Bounds on the magnetization curve of the spin-1/2 Heisenberg antiferromagnet on the line graph of the martini lattice, J = (1/2, 1, 1/2)

Spins 1/2 sit on the infinite line graph of the martini lattice (a site on each of its bonds, with two sites joined if those bonds meet). Its 2D cell has six sites (A1 to A3, B1 to B3), and A2(1,−1) is A2 shifted by (1,−1) cells. Each cell's twelve bonds form three symmetry classes:
class 1, J₁ = 1/2: A1–B1, A1–B2, A2–B1, A2–B3, A3–B2, A3–B3 (making hexagons)
class 2, J₂ = 1: B1–B2, B1–B3, B2–B3 (making triangles)
class 3, J₃ = 1/2: A1–A2(1,−1), A1–A3(0,−1), A2–A3(−1,0) (making triangles)
H = Σ J Sᵢ·Sⱼ − h Σ Sᶻᵢ counts each bond once, with ħ = 1. Bound the ground-state energy per site e at every h ≥ 0, and the field h* at which all spins become polarized.

Decimal bounds and ranges are rounded outwards (lower ends down, upper ends up). Gaps and the trial energy's size come from the rounded bounds.

Let c₁, c₂, c₃ be the mean of ⟨S·S⟩ over each class, and m that of ⟨Sᶻ⟩, which by site letter is m = (1/2)m(A) + (1/2)m(B). Then e = (1/2)c₁ + (1/2)c₂ + (1/4)c₃ − hm. A piece with total spin T has Tᶻ ≤ T, so any rising line under its levels, plotted against T, is an operator inequality in Tᶻ. Averaged over the piece's symmetry copies, it holds for these means in any state. S₁, S₂, … are a piece's spins as listed, and a sum of spins shares its letter with its quantum number.

The bond A1–B1 has levels −3/4, 1/4 at T = 0, 1, so c₁ ≥ max[−3/4, m(A) + m(B) − 3/4].
The bond B1–B2 likewise gives c₂ ≥ max[−3/4, 2m(B) − 3/4].
The bond A1–A2(1,−1) likewise gives c₃ ≥ max[−3/4, 2m(A) − 3/4].
(a) On the triangle {A1, B1, B2}, T = S₁+S₂+S₃ gives S₁·S₂ + S₁·S₃ + S₂·S₃ = (1/2)T(T+1) − 9/8. Its lowest level for each T is −3/4, 3/4 at T = 1/2, 3/2, and Tᶻ averages to m(A) + 2m(B). So
  2c₁ + c₂ ≥ max[−3/4, (3/2)m(A) + 3m(B) − 3/2].
(b) The triangle {B1, B2, B3} has the levels of (a), and Tᶻ averages to 3m(B). So
  3c₂ ≥ max[−3/4, (9/2)m(B) − 3/2].
(c) The triangle {A1, A3(0,−1), A2(1,−1)} has the levels of (a), and Tᶻ averages to 3m(A). So
  3c₃ ≥ max[−3/4, (9/2)m(A) − 3/2].

Minimizing e under these, with c₁ ≤ 1/4, c₂ ≤ 1/4, c₃ ≤ 1/4, |m(A)| ≤ 1/2 and |m(B)| ≤ 1/2, gives a broken line:
h | optimal c₁, c₂, c₃ | optimal m(A), m(B) | e ≥
0 to 3/2 | −1/4, −1/4, −1/4 | 1/6, 1/6 | −5/16 − (1/6)h
3/2 to 9/4 | 0, −1/4, 1/4 | 1/2, 1/6 | −1/16 − (1/3)h
above 9/4 | 1/4, 1/4, 1/4 | 1/2, 1/2 | 5/16 − (1/2)h
As e is concave in h, and its slope is at least −1/2, only the corners need proof, each by a positive combination of the inequalities:
  h = 0: e = (1/4)(2c₁ + c₂) + (1/4)c₂ + (1/4)c₃ ≥ −3/16 − 1/16 − 1/16 = −5/16
  h = 3/2: e = (1/8)(4c₁ + 2c₂ − 3m(A) − 6m(B)) + (1/4)c₂ + (1/8)(2c₃ − 3m(A)) ≥ −3/8 − 1/16 − 1/8 = −9/16
  h = 9/4: e = (1/4)(−m(A)) + (1/4)(c₃ − 2m(A)) + (1/8)(4c₁ + 2c₂ − 3m(A) − 6m(B)) + (1/8)(2c₂ − 3m(B)) ≥ −1/8 − 3/16 − 3/8 − 1/8 = −13/16

Trial states give upper bounds. In the cone state the spins have azimuth 0° at A1, 120° at A2, 240° at A3, 240° at B1, 120° at B2, 0° at B3 in every cell, and one polar angle θ. So e ≤ −(5/32) sin²θ + (5/16) cos²θ − (1/2)h cos θ, which is least at cos θ = (8/15)h, up to 1.
State 1 has each class-2 triangle at its lowest level with T = Tᶻ = 1/2, shared equally by its sites, and the other spins up: c₁ = 1/12, c₂ = −1/4, c₃ = 1/4 and m = 1/3, so e ≤ −1/48 − (1/3)h.
State 2 has all spins up: c₁ = 1/4, c₂ = 1/4, c₃ = 1/4 and m = 1/2, so e ≤ 5/16 − (1/2)h.

The pieces are added one at a time below. Gaps are relative to 0.156, the size of the trial energy at h = 0. The last column is what the inequalities allow once e is at most the trial energy, before that is rounded.
h | e ≥ from bonds | with (a) | with (b) | with (c) | e ≤ | gap | m over its saturated value
0 | −0.938 | −0.563 | −0.438 | −0.313 | −0.156 (cone) | 101% | ≤ 0.55
0.5 | −0.938 | −0.563 | −0.480 | −0.396 | −0.189 (cone) | 133% | ≤ 0.72
1 | −0.938 | −0.563 | −0.532 | −0.480 | −0.354 (state 1) | 81% | 0.08 to 0.74
1.5 | −0.938 | −0.688 | −0.605 | −0.563 | −0.520 (state 1) | 28% | 0.27 to 0.78
2 | −0.938 | −0.813 | −0.730 | −0.730 | −0.687 (state 2) | 28% | 0.50 to 1.00

Above h = 9/4 the lower bound equals the polarized state's energy, so h* ≤ 9/4. The cone is lower than that state up to h = 15/8. Small tilts εu, with u = −1, 1, 0, 0, 3, −3 on A1, A2, A3, B1, B2, B3, do better. As Σ(uᵢ − uⱼ)² is 52, 54 and 6 by class, they change a cell's energy by ε²/2 times hΣSᵢuᵢ² − ΣJSᵢSⱼ(uᵢ − uⱼ)² = 10h − 83/4, which is negative for h < 83/40. So 2.075 ≤ h* ≤ 2.250.